Ground-state bootstrap of a Kerr oscillator with two- and four-photon driving

A bosonic mode a has, with no cut-off on the number of quanta,
  H = a†²a² − 4a†a − 3(a†² + a²) + 0.1(a†⁴ + a⁴).
Bound its lowest eigenvalue E₀ on both sides.

Bounds, including derived ones, are rounded outwards (lower ones down, upper ones up). Widths and growth factors come from the printed numbers.

Means are taken in a ground state, averaged over a → −a and complex conjugation, so they are real. The equation of motion is
  [a, H] = 0.4a†³ + 2a†a² − 6a† − 4a
For y(m, n) = ⟨a†ᵐaⁿ⟩, stationarity is the recursion
  −0.4n y(m + 3, n − 1) + 2(m − n) y(m + 1, n + 1) + 0.4m y(m − 1, n + 3) − 0.6n(n − 1) y(m + 2, n − 2) + 6n y(m + 1, n − 1) + (m − n)(m + n − 5) y(m, n) − 6m y(m − 1, n + 1) + 0.6m(m − 1) y(m − 2, n + 2) − 0.4n(n − 2)(n − 1) y(m + 1, n − 3) + 3n(n − 1) y(m, n − 2) − 3m(m − 1) y(m − 2, n) + 0.4m(m − 2)(m − 1) y(m − 3, n + 1) − 0.1n(n − 3)(n − 2)(n − 1) y(m, n − 4) + 0.1m(m − 3)(m − 2)(m − 1) y(m − 4, n) = 0
Some of its first cases, as ⟨[O, H]⟩ = 0, are
  O = a²: 4.8⟨a†a³⟩ − 4.8⟨a²⟩ − 12⟨a†a⟩ − 6 = 0
  O = a†a³: −0.4⟨a⁶⟩ + 5.2⟨a†²a⁴⟩ + 6⟨a⁴⟩ + 1.6⟨a†a³⟩ − 18⟨a†²a²⟩ + 2.4⟨a²⟩ − 18⟨a†a⟩ = 0
  O = a⁴: 8⟨a†a⁵⟩ + 1.6⟨a†³a³⟩ − 4⟨a⁴⟩ − 24⟨a†a³⟩ + 7.2⟨a†²a²⟩ − 36⟨a²⟩ + 9.6⟨a†a⟩ + 2.4 = 0
  O = a†a⁵: −0.4⟨a⁸⟩ + 8⟨a†²a⁶⟩ + 2⟨a†⁴a⁴⟩ + 6⟨a⁶⟩ + 4⟨a†a⁵⟩ − 30⟨a†²a⁴⟩ + 12⟨a†³a³⟩ − 60⟨a†a³⟩ + 24⟨a†²a²⟩ + 12⟨a†a⟩ = 0
No operator lowers the ground energy, so ⟨O†[H, O]⟩ ≥ 0:
  O = a: −0.4⟨a⁴⟩ − 2⟨a†²a²⟩ + 6⟨a²⟩ + 4⟨a†a⟩ ≥ 0
  O = a†: 0.4⟨a⁴⟩ + 2⟨a†²a²⟩ − 6⟨a²⟩ − 4 ≥ 0
  O = a†a: −1.6⟨a⁴⟩ + 12⟨a²⟩ ≥ 0
  O = a²: −0.8⟨a†a⁵⟩ − 4⟨a†³a³⟩ − 1.2⟨a⁴⟩ + 12⟨a†a³⟩ + 6⟨a†²a²⟩ + 6⟨a²⟩ ≥ 0
  O = a†²: 0.8⟨a†a⁵⟩ + 4⟨a†³a³⟩ + 2.8⟨a⁴⟩ − 12⟨a†a³⟩ + 18⟨a†²a²⟩ − 30⟨a²⟩ − 12 ≥ 0

For a short certificate, H equals −22.46 + v†Gv, where the positive pivots of G's Gaussian elimination show that it is a sum of squares:
  v = (a², a†a, a†², 1), G = [0.4264, 0.108, 0.1, −2.634; 0.108, 0.5132, −0.108, −2.3774; 0.1, −0.108, 0.0604, −0.15; −2.634, −2.3774, −0.15, 22.3392], pivots ≈ 0.43, 0.49, 3.6×10⁻⁴, 0.041
So E₀ ≥ −22.46.

By themselves, squares O†O with O above degree 2 add nothing, since their leading terms can't cancel. They count in the rows that impose both ⟨O†O⟩ ≥ 0 and ⟨O†[H, O]⟩ ≥ 0. The table has the least and greatest ⟨H⟩ that the constraints allow, for all O up to a degree, from exactly checked semidefinite duals. The width between them is relative to 1.09, the best upper bound's gain over the best coherent state, whose energy is about −20.833.

constraints | free moments | lower | upper | width | seconds
squares only | 5 | −22.412 | none | — | 0.01
both, degree 2 | 6 | −22.412 | −7.437 | 14 | 0.02
both, degree 3 | 8 | −22.222 | −18.353 | 3.5 | 0.03
both, degree 4 | 10 | −21.9318 | −21.836 | 0.088 | 0.05
both, degree 5 | 12 | −21.9270034 | −21.926914 | 8.2×10⁻⁵ | 0.08
both, degree 6 | 14 | −21.92699993 | −21.926916 | 7.7×10⁻⁵ | 0.1
both, degree 7 | 16 | −21.92699993 | −21.926927 | 6.7×10⁻⁵ | 0.2
both, degree 8 | 18 | −21.92699993 | −21.92699992 | 9.2×10⁻⁹ | 0.5

A trial state with 70 oscillator states gives E₀ ≤ −21.92699992. With constraints left out at degree 5, each bound's distance from the opposite end of the best interval, [−21.92699993, −21.92699992], grows by the factor in brackets:

restriction | lower | upper
O above degree 2 only annihilates | −22.319 (×1.1×10⁵) | −10.527 (×1.3×10⁵)
O above degree 2 has at most one creation operator | −22.319 (×1.1×10⁵) | −12.698 (×1.1×10⁵)
⟨O†[H, O]⟩ ≥ 0 only to degree 4, stationarity kept | −21.927018 (×5.2) | −21.92641 (×6.9)
⟨O†O⟩ only to degree 4 | −21.927015 (×4.3) | −21.926905 (×1.1)

With ⟨H⟩ at most the trial state's energy, the constraints bound other means, beside uncertified values.

mean of | certified at degree 5 | an optimum with squares only
a†a | [4.52063, 4.52067] | 4.63
a†²a² | [18.51945, 18.51957] | 18.52
a†² + a² | [8.24009, 8.24011] | 8.11

The best coherent state, rounded to a = 2, gives E₀ ≤ −20.800. On the Fock states |1⟩, |3⟩, |5⟩, |7⟩, |9⟩,
  H = [−4, −3√6, 0.2√30, 0, 0; −3√6, −6, −6√5, 0.2√210, 0; 0.2√30, −6√5, 0, −3√42, 1.2√21; 0, 0.2√210, −3√42, 14, −18√2; 0, 0, 1.2√21, −18√2, 36],
and the vector (0.3, 0.87, 1, 0.59, 0.16) gives E₀ ≤ −21.905. The ratio ⟨a†²a²⟩/⟨a†a⟩² is in [0.9061, 0.9063], so the number distribution is narrower than Poisson's.